Free energy of the spin-½ XY ferromagnet on the edge-decorated triangular lattice with two types of bond at T = 8

The infinite edge-decorated triangular lattice has sites A, B, C and D in each cell (x,y). With a bare letter meaning cell 0, the bonds of type 1 are the translates of A–B, B–C(1,−1) and B–D; those of type 2 are the translates of A–B(−1,0), B–C and B–D(0,−1). Each site has Pauli matrices X, Y, Z, and H is the sum of −XᵢXⱼ − YᵢYⱼ over bonds of type 1 and −2 XᵢXⱼ − 2 YᵢYⱼ over bonds of type 2. Bound f = −T ln tr e^(−H/T) per site.

Bounds are rounded outwards (lower ones down, upper ones up). Gaps and their scale Δ come from the printed numbers, and Δ is rounded up.

Cover the lattice with copies of a tile of N sites. The product of their Gibbs states gives Nf ≤ −T ln tr e^(−H_tile/T) + ⟨cut bonds⟩ (Gibbs–Bogoliubov). For a lower bound, put bonds related by H's symmetries in one class, and divide each coupling in the tile by the share of its class that the tiles keep. H is then the mean of that tiling's symmetric images, and as f is concave in H, Nf is at least the scaled tile's free energy.

The tile 1 = D(0,−1), 2 = B, 3 = C, 4 = A(1,0) has these levels, with Sᶻ = ΣZᵢ/2.
Sᶻ = 0: on ↑↑↓↓, ↑↓↑↓, ↑↓↓↑, ↓↑↑↓, ↓↑↓↑, ↓↓↑↑, [0, −4, −4, 0, 0, 0; −4, 0, 0, −4, 0, 0; −4, 0, 0, 0, −4, 0; 0, −4, 0, 0, 0, −4; 0, 0, −4, 0, 0, −4; 0, 0, 0, −4, −4, 0] gives −8, −4 (×2), 4 (×2), 8
Sᶻ = ±1: on ↑↑↑↓, ↑↑↓↑, ↑↓↑↑, ↓↑↑↑, [0, 0, −4, 0; 0, 0, −4, 0; −4, −4, 0, −4; 0, 0, −4, 0] gives −4√3, 0 (×2), 4√3
Sᶻ = ±2: 0
The trace is e^(1) + 2e^(0.866) + 2e^(1/2) + 6 + 2e^(−1/2) + 2e^(−0.866) + e^(−1) ≈ 19.193, and the cut bonds average zero, so f ≤ −5.9090. It lacks a class of bond, and so gives no lower bound.

These are the bounds from the tiles found to keep the most squared coupling, with times that leave out that search.
N | bonds kept | f ≥ | f ≤ | time
4 | 3 of 6 | – | −5.9090 | 0.01 s
8 | 7 of 12 | −6.3908 | −5.9234 | 0.05 s
12 | 12 of 18 | −6.1649 | −5.9379 | 3 s

Now order the sites by y, then x, then letter. Give each a shield, a few earlier sites, and let h be its bonds to earlier sites. By strong subadditivity, f is at least the mean over sites of ⟨h⟩ − T[S(site and shield) − S(shield)]. Each term alone is at least −T ln λmax(R), where R is e^(−h/T) traced over the site.
A has the earlier neighbour B(−1,0), and R = 2.128. Its shield then grows by D(0,−1), C(1,−1), D(−1,0), D(1,−1).
B has the earlier neighbours A, C(1,−1), D(0,−1), and R has eigenvalues 2.040 (×2), 2.128 (×2), 2.193 (×2), 2.413 (×2). Its shield then grows by D(−1,0), D(1,−1).
C has the earlier neighbour B, and R = 2.128. Its shield then grows by D(−1,0), D(−2,0), C(−1,0), D(1,−1).
D has the earlier neighbour B, and R = 2.031. Its shield then grows by D(−1,0), D(1,−1), C, C(2,−1).
So −2 ln(2.128 × 2.413 × 2.128 × 2.031) gives f ≥ −6.20. The Markov entropy decomposition instead minimizes that mean over density matrices that agree wherever their images under H's symmetries overlap, with shields grown to k sites. Its gap to the best tiling's f ≤ −5.9379 is given relative to Δ = 0.464, the most that the best lower bound lets f lie below −T ln 2.
k | unknown averages | f ≥ | gap/Δ | time
1 | 16 | −6.0995 | 35% | 0.3 s
2 | 20 | −6.0371 | 21% | 0.3 s
3 | 58 | −6.0167 | 17% | 0.3 s
4 | 218 | −6.0097 | 15% | 0.7 s
5 | 861 | −6.0084 | 15% | 4 s

These are some uncertified averages in the density matrices that attain those bounds, with a dash where none of them holds the sites.
average | k = 1 | k = 2 | k = 5
⟨XX⟩ on A, B | 0.217 | 0.158 | 0.123
⟨XX⟩ on A, B(−1,0) | 0.255 | 0.247 | 0.243
⟨XX⟩ on A, D(0,−1) | 0.531 | 0.076 | 0.030
⟨XX⟩ on B(−1,0), D(0,−1) | – | 0.219 | 0.014
⟨XX⟩ on A, C(1,−1) | 0.589 | 0.584 | 0.047
⟨XX⟩ on D, D(−1,0) | – | 0.036 | 0.003

With translations as the only lattice symmetry, k = 4 gives −6.0129. For comparison, the high-temperature series −T ln 2 − (15/4)T⁻¹ + (83/8)T⁻³ is no bound. It is set beside the bounds on f here.
T | k = 4 ≥ | tiles ≤ | series
32 | −22.299 | −22.282 | −22.298
16 | −11.325 | −11.291 | −11.322
8 | −6.010 | −5.937 | −5.994
4 | −3.678 | −3.493 | −3.548
2 | −2.977 | −2.538 | −1.964